Zero-point isotope shift between ²⁰⁹Bi¹⁴N and ²⁰⁹Bi¹⁵N

The ¹Σ⁺ state of ²⁰⁹Bi¹⁴N, not rotating, is modelled in cm⁻¹ on the whole line by

H = −4.63711 d²/dx² + V, V = 30660y² + 2000y³ − 1800y⁴ − 1500y⁵, y = 1 − e⁻ˣ < 1.

Here x = 1.9(r − 1.963) for a bond length r in Å, and the reduced mass 13.1237 u gives the kinetic coefficient K = 4.63711. V was fitted to CCSD(T)/def2-TZVPP energies from 1.71 to 2.20 Å (rms error 2 cm⁻¹ about its unrounded minimum) and made to keep a single well outside that range; the rounded numbers define H.

For ²⁰⁹Bi¹⁵N (reduced mass 13.9955 u) V is the same and K = 4.34826. With E(K) the lowest eigenvalue, bound Δ = E(4.63711) − E(4.34826), and the rms spread of r in ²⁰⁹Bi¹⁴N. All claims are about this model, not about experiment.

Bounds, including derived ones and any figure marked "at least", are rounded outwards (lower ones down, upper ones up). Percentages of Δ come from the printed bounds, and ⟨V⟩ is the printed upper bound less the kinetic energy.

Sturm's theorem gives V ≥ 28302(y + 0.00091)² − 0.31, a Morse curve, so at each K used below

E(K) ≥ 1.00091√(28302K) − K/4 − 0.31.

This is 361.1 for ²⁰⁹Bi¹⁴N and 349.7 for ²⁰⁹Bi¹⁵N. The state exp(−px − be⁻ˣ) has kinetic energy Kp/2. For ²⁰⁹Bi¹⁴N, p = 80.75 and b = 81.2 give 187.22332 and ⟨V⟩ ≈ 188.53985, so E ≤ 375.76317, with energy variance 5.731. For ²⁰⁹Bi¹⁵N, p = 83.45 and b = 83.9 give 181.43115 and ⟨V⟩ ≈ 182.48022, so E ≤ 363.91137, with energy variance 5.344. From V ≥ 28300(y + 0.002)² − 2, the next levels are at least 1076.5 and 1042.7. Temple's inequality subtracts 5.731/700.74 and 5.344/678.79, leaving the lower bounds 375.75499 and 363.90349.

Subtracting gives −3 ≤ Δ ≤ 27 with the Morse bound, which does not even fix the sign. But H is linear in K, so E(K) is concave, and the slope Δ/0.28885 lies between those of chords reaching a distance h further out on either side, to fictitious masses. Errors in E are then multiplied by 0.28885/h, while curvature costs more as h grows. With h = 2, the Morse formula gives E(6.63711) ≥ 431.8 and E(2.34826) ≥ 257.1, so

(431.8 − 375.76317)/2 ≤ Δ/0.28885 ≤ (363.91137 − 257.1)/2, or 8.0 ≤ Δ ≤ 15.5.

The table repeats this with three grades of bound on E, each also calculated at the fictitious masses. The last multiplies the trial state by a sextic in y (6 ms per mass), which gives [375.7607343, 375.7607345] and [363.9090443, 363.9090444] for the two real ones.

Δ from | Morse | Temple | Temple, 7 functions
subtraction | [−3, 27] | [11.843, 11.860] | [11.8516899, 11.8516902]
h = 2 | [8.0, 15.5] | [10.6, 14.0] | [10.6, 13.9]
h = 0.7 | [4, 18] | [11.2, 12.6] | [11.2, 12.6]
h = 0.2 | [−11, 33] | [11.52, 12.21] | [11.53, 12.19]
h = 0.04 | [−96, 115] | [11.57, 12.14] | [11.63, 12.08]
h = 0.009 | [−461, 469] | [11.39, 12.31] | [11.65, 12.06]

With the Morse bound, chords at h = 2 narrow the width from 253% of Δ to 63%. With Temple's, subtraction (0.14% of Δ) beats the best chords (4.8%, at h = 0.04). With 7 functions, subtraction (2.5×10⁻⁶% of Δ) beats the best chords (3.5%, at h = 0.009). The table's best ends give 11.8516899 ≤ Δ ≤ 11.8516902 cm⁻¹. The harmonic rule √30660·(√4.63711 − √4.34826) = 11.93250 is too high by at least 0.080; less the Morse term 0.28885/4 it is 11.86029, too high by at least 0.0085.

The slope dE/dK is ⟨−d²/dx²⟩. Chords to K = 4.63711 ± 0.005, with 11 functions, put it between 40.366 and 40.388, so Heisenberg's inequality gives Var x ≥ 1/(4·40.388). In the other direction, the sum rule Σₙ(Eₙ − E₀)|x₀ₙ|² = 4.63711 gives Var x ≤ 4.63711/(E₁ − E₀). From V ≥ 28400(y + 0.003)² − 4, E₂ ≥ 1786, and Lehmann's method with 10 functions proves E₁ − E₀ ≥ 744.852. Dividing by the scale 1.9 Å⁻¹, the rms spread of r in ²⁰⁹Bi¹⁴N lies in [4.140, 4.153] pm. A grid solution has 4.147 pm, with 0.55% of the sum rule beyond n = 1 (both uncertified). The harmonic value 4.1271 pm is too low by at least 0.012 pm.

Gaps and ratios use the printed bounds unless stated. Intermediate decimals and uncertified values are each rounded from full precision.